A quantum dot of 23 unit cubes in four layers

Layer 1:
· · · · · · ·
· · · · · · ·
· · · · · · ·
A · · · · · ·
· · · · · · ·

Layer 2:
· · · · B · ·
· C D E F · ·
· G H I J · ·
K L · M N O ·
· · · · · · ·

Layer 3:
· · · · · · ·
· P · · · · ·
Q R · · · · ·
· · · S · T U
· · · · · V ·

Layer 4:
· · · · · · ·
· · · · · · ·
· · · · · · ·
· · · W · · ·
· · · · · · ·

Layers are stacked along z, with x to the right and y up the page. Bound the lowest eigenvalue λ of the continuum −∇² in the union of A to W, with ψ = 0 on its surface. Which shared faces matter most to the lower bound?

Bounds are rounded outwards (lower ones down, upper ones up). Gaps and losses come from the printed bounds.

Enlarging the dot lowers λ, so the enclosing 7×5×4 box gives λ ≥ π²(1/49 + 1/25 + 1/16) ≥ 1.213. The ball of the same volume 23, with a radius just under 1.7642, lies lower too (Faber–Krahn), so λ ≥ π²/1.7642² ≥ 3.171. Along a wall-to-wall chord of length ℓ, the kinetic energy is at least π²/ℓ² per unit probability. Summed over the axis-parallel chords through a point, 1/ℓ² is 1/9 + 1/9 + 1/9 = 1/3 in M; 1/16 + 1/9 + 1/4 = 61/144 in C and G; 1/4 + 1/4 + 1/4 = 3/4 in R and T; 1/16 + 1/16 + 1 = 9/8 in F and J; 1/16 + 1/9 + 1 = 169/144 in E, I and N; 1/16 + 1/4 + 1 = 21/16 in D and H; and no less in A, B, K, L, O, P, Q, S, U, V and W. So λ ≥ π²/3 ≥ 3.289.

A plane section, which costs at least its own lowest level (certified separately), can replace two of the chords. Each cube then pays for its section and for the chord normal to it.

normal | sections and their lower bounds | a cheapest cube | λ ≥
x | CGLPR 4.69; EIMSW 9.18; OTV 9.58; BFJN 10.48; AK, DH 12.33; Q, U 19.73 | C: 4.69 + π²/16 | 5.30
y | MNOSTUW 8.42; GHIJQR 8.50; CDEFP 9.31; AKL 9.58; B, V 19.73 | N: 8.42 + π²/16 | 9.03
z | BCDEFGHIJKLMNO 2.46; PQR, TUV 9.58; A, S, W 19.73 | M: 2.46 + π²/9 | 3.55

The inscribed 4×2×1 box CDEFGHIJ gives λ ≤ 21π²/16 ≤ 12.96. A better trial state mixes the normalized ground states of three boxes, each extended by zero: u₁ on CDEFGHIJ (4×2×1, level 12.96), u₂ on EFIJMN (2×3×1, level 13.44) and u₃ on CGPR (1×2×2, level 14.81). Where they overlap, (∫uᵢuⱼ, ∫∇uᵢ·∇uⱼ) is (0.486, 5.64) for u₁u₂; (0.144, 0.800) for u₁u₃. These are rounded to the safe side, and ψ = 5u₁ + 2u₂ + 2u₃ has ∫ψ² ≥ 45.6 and ∫|∇ψ|² ≤ 565.8, so λ ≤ 12.41.

Hersch's method gives each shared face its own number p, and adds p∫ψ² over that face to the energy on one side and −p∫ψ² on the other, which changes nothing in total. Each cube then separates into intervals with these Robin coefficients at their ends (∞ at walls), and λ is at least the lowest cube's level. The table gives each interval's two coefficients and its ground state, with rounded constants and coordinates measured within the cube, and adds up the exact levels, each rounded down.

cube | x ends: ground state | y | z | level ≥
A | (∞, ∞): sin(πx) | (∞, ∞): sin(πy) | (∞, −3): sinh(2.98z) | 9.86 + 9.86 − 8.91 = 10.81
B | (∞, ∞): sin(πx) | (−3, ∞): sinh(2.98(1−y)) | (∞, ∞): sin(πz) | 9.86 − 8.91 + 9.86 = 10.81
C | (∞, 1.2): sin(2.09x) | (−0.3, ∞): sin(1.35(1−y)) | (∞, 1): sin(2.03z) | 4.37 + 1.82 + 4.11 = 10.30
D | (−1.2, 1.3): sinh(1.19(1−x) + 1.6) | (−0.3, ∞): sin(1.35(1−y)) | (∞, ∞): sin(πz) | −1.42 + 1.82 + 9.86 = 10.26
E | (−1.3, 1): cosh(1.33(1−x) + 0.98) | (−0.1, ∞): sin(1.50(1−y)) | (∞, ∞): sin(πz) | −1.76 + 2.26 + 9.86 = 10.36
F | (−1, ∞): (1−x) | (−0.5, 3): sin(0.732(1−y) + 0.24) | (∞, ∞): sin(πz) | 0.53 + 9.86 = 10.39
G | (∞, 1.5): sin(2.17x) | (2.3, 0.3): sin(1.29y + 0.51) | (∞, 0.8): sin(1.96z) | 4.72 + 1.66 + 3.83 = 10.21
H | (−1.5, 0.7): cosh(1.55(1−x) + 0.49) | (∞, 0.3): sin(1.74y) | (∞, ∞): sin(πz) | −2.41 + 3.03 + 9.86 = 10.48
I | (−0.7, 1): sinh(0.604(1−x) + 0.70) | (1.1, 0.1): cos(0.958y − 0.85) | (∞, ∞): sin(πz) | −0.37 + 0.91 + 9.86 = 10.40
J | (−1, ∞): (1−x) | (0.1, 0.5): cos(0.734y − 0.14) | (∞, ∞): sin(πz) | 0.53 + 9.86 = 10.39
K | (∞, −2.4): sinh(2.36x) | (∞, ∞): sin(πy) | (3, ∞): sin(2.46(1−z)) | −5.56 + 9.86 + 6.03 = 10.33
L | (2.4, ∞): sin(2.36(1−x)) | (∞, −2.3): sinh(2.25y) | (∞, ∞): sin(πz) | 5.58 − 5.06 + 9.86 = 10.38
M | (∞, 1.4): sin(2.15x) | (∞, −1.1): sinh(0.553y) | (∞, 3): sin(2.46z) | 4.61 − 0.31 + 6.03 = 10.33
N | (−1.4, 2.1): sinh(1.36(1−x) + 0.77) | (∞, −0.1): sin(1.50y) | (∞, ∞): sin(πz) | −1.86 + 2.26 + 9.86 = 10.26
O | (−2.1, ∞): sinh(2.03(1−x)) | (∞, ∞): sin(πy) | (∞, 1.5): sin(2.17z) | −4.12 + 9.86 + 4.72 = 10.46
P | (∞, ∞): sin(πx) | (−0.8, ∞): sin(0.759(1−y)) | (−1, ∞): (1−z) | 9.86 + 0.57 = 10.43
Q | (∞, −3): sinh(2.98x) | (∞, ∞): sin(πy) | (∞, ∞): sin(πz) | −8.91 + 9.86 + 9.86 = 10.81
R | (3, ∞): sin(2.46(1−x)) | (∞, 0.8): sin(1.96y) | (−0.8, ∞): sin(0.759(1−z)) | 6.03 + 3.83 + 0.57 = 10.43
S | (∞, ∞): sin(πx) | (∞, ∞): sin(πy) | (−3, 3): exp(−3z) | 9.86 + 9.86 − 9.00 = 10.72
T | (∞, 3): sin(2.46x) | (3, ∞): sin(2.46(1−y)) | (−1.5, ∞): sinh(1.29(1−z)) | 6.03 + 6.03 − 1.66 = 10.40
U | (−3, ∞): sinh(2.98(1−x)) | (∞, ∞): sin(πy) | (∞, ∞): sin(πz) | −8.91 + 9.86 + 9.86 = 10.81
V | (∞, ∞): sin(πx) | (∞, −3): sinh(2.98y) | (∞, ∞): sin(πz) | 9.86 − 8.91 + 9.86 = 10.81
W | (∞, ∞): sin(πx) | (∞, ∞): sin(πy) | (−3, ∞): sinh(2.98(1−z)) | 9.86 + 9.86 − 8.91 = 10.81

Hence λ ≥ 10.21, set by G, which beats the planes' 9.03. Subdividing tightens this. Each row below uses the optimal p on its grid for the lower bound, and Rayleigh–Ritz with piecewise triquadratic functions for the upper one. Graded parts grow as 1:3:5 from both ends.

parts per side | numbers p | functions | lower | upper | gap/upper | time
1 | 27 | 55 | 10.34 | 11.75 | 12% | 9 ms
2 equal | 384 | 879 | 10.77 | 11.55 | 6.8% | 50 ms
4 equal | 3744 | 9247 | 11.10 | 11.46 | 3.1% | 0.8 s
4 graded | 3744 | 9247 | 11.19 | 11.44 | 2.2% | 1.0 s
6 graded | 13392 | 33935 | 11.30 | 11.43 | 1.1% | 5.8 s

The undivided cubes give 10.34 with optimal p. Here one face at a time is held at p = 0, a plain Neumann cut, and the others are re-optimized.

face | size of its best p | λ ≥ | loss
G–H | 1.55 | 9.47 | 0.87
Q–R | 3.08 | 9.55 | 0.79
G–L | 2.31 | 9.82 | 0.52
G–R | 0.87 | 9.87 | 0.47
C–D | 1.17 | 10.01 | 0.33
C–P | 1.01 | 10.08 | 0.26
P–R | 0.83 | 10.18 | 0.16
K–L | 2.41 | 10.26 | 0.08
C–G | 0.27 | 10.30 | 0.04
D–E | 1.30 | 10.31 | 0.03
M–S | 3.06 | 10.32 | 0.02
D–H | 0.30 | 10.33 | 0.01
H–I | 0.75 | 10.33 | 0.01
A–K | 3.08 | 10.33 | 0.01

No other face costs more than the last row. The largest p, 3.08 at A–K (tied with five others), isn't the most needed: its two cubes hold <0.1% of the best trial state, and those of G–H hold 41%.